Certified correlations of the spin-3/2 Heisenberg comb

Each cell n ∈ ℤ has spins aₙ and bₙ of length 3/2 (ħ = 1), and

H = Σₙ [aₙ·aₙ₊₁ + 0.75 aₙ·bₙ].

Bound the mean of O = aₙ·bₙ, averaged over n, in every ground state, and then other correlations.

Bounds are rounded outwards (lower ones down, upper ones up). Widths come from the printed bounds.

The spectrum of O runs from −3.75 to 2.25. A matrix-product state of bond dimension χ = 48 has energy at most U = −4.6505 per cell. A ground state of H is a trial state for H + tΣₙO, so if that operator's energy is at least L(t), then t⟨O⟩ ≥ L(t) − U.

For t = 2, that operator is the sum of the translates of

K = a₁·a₂ + 2.75 a₁·b₁.

The lowest sectors of K begin at −(105 + 4√93)/16 ≈ −8.973 for total spin ½, −11.711 for 3/2 and −7.443 for 5/2. So ⟨O⟩ ≥ (−11.711 + 4.6505)/2 ≥ −3.531.

For t = −0.5, take

K = a₁·a₂ + 0.25 a₁·b₁.

The lowest sectors of K begin at −(35 + 4√13)/16 ≈ −3.089 for total spin ½, −4.0184 for 3/2 and −2.670 for 5/2. So ⟨O⟩ ≤ (−4.019 + 4.6505)/(−0.5) ≤ −1.263.

Averaged over translations, any state's density matrix on the consecutive sites b₁, a₂, b₂, a₃, b₃, a₄ (written b₁…a₄) has equal marginals on its first and last four spins. Minimizing the energy over all such matrices, at round values of t picked with hindsight from the optimization below, gives:

t | L(t) | ⟨O⟩
−1 | −3.422 | ≤ −1.228
−0.5 | −3.419 | ≤ −2.463
−0.2 | −4.1960 | ≤ −2.272
0.5 | −6.285 | ≥ −3.269
1 | −7.893 | ≥ −3.243
2 | −11.270 | ≥ −3.310

With t optimized for each side, and shown rounded, the interval closes as follows. Each row rests on separate certificates, which are not printed. Widths are fractions of the operator's spectral range.

best cluster tried of each length, by L(0) | L(0) | best t (lower, upper) | ⟨O⟩ | width | time
a₁b₁a₂ | −5.269 | 2.8558, −0.6036 | −3.513 to −1.326 | 36% | 0.2 s
a₁…b₂ | −5.269 | 2.8558, −0.6008 | −3.513 to −1.326 | 36% | 0.1 s
a₁…a₃ | −4.836 | 1.157, −0.574 | −3.307 to −2.373 | 16% | 0.4 s
b₁…a₄ | −4.766 | 0.828, −0.44 | −3.239 to −2.470 | 13% | 2 s

Without any U, b₁…a₄ allows −3.75 to 2.25; with U = −3.937 (χ = 1), −3.611 to −1.296; with U = −4.507 (χ = 2), −3.368 to −2.187; with U = −4.613 (χ = 4), −3.280 to −2.389.

The same method bounds other means. The last two columns, from the density matrix that gives L(0) and from the trial state, are uncertified.

operator | spectral range | proved on b₁…a₄ | width | at L(0) | trial state
aₙ·aₙ₊₁ | 6 | −2.798 to −2.221 | 9.6% | −2.579 | −2.497
aₙ·bₙ | 6 | −3.239 to −2.470 | 13% | −2.915 | −2.872
(aₙ·bₙ)² | 13.5 | 7.737 to 10.997 | 24% | 9.450 | 9.283
bₙ·aₙ₊₁ | 6 | 1.775 to 2.247 | 7.9% | 2.126 | 2.095
(bₙ·aₙ₊₁)² | 13.5 | 4.429 to 5.173 | 5.5% | 4.891 | 4.852
bₙ·bₙ₊₁ | 6 | −2.798 to −1.799 | 17% | −2.579 | −2.353
aₙ·bₙ₊₁ | 6 | 1.841 to 2.25 | 6.8% | 2.213 | 2.095
bₙ·aₙ₊₂ | 6 | −2.553 to −1.211 | 22% | −2.022 | −1.893
aₙ·aₙ₊₂ | 6 | 1.505 to 2.246 | 12% | 2.092 | 1.816

These averages over n have consequences. The spins aₙ and bₙ are entangled for at least some n, as −2.47 < −2.25, the limit for separable states.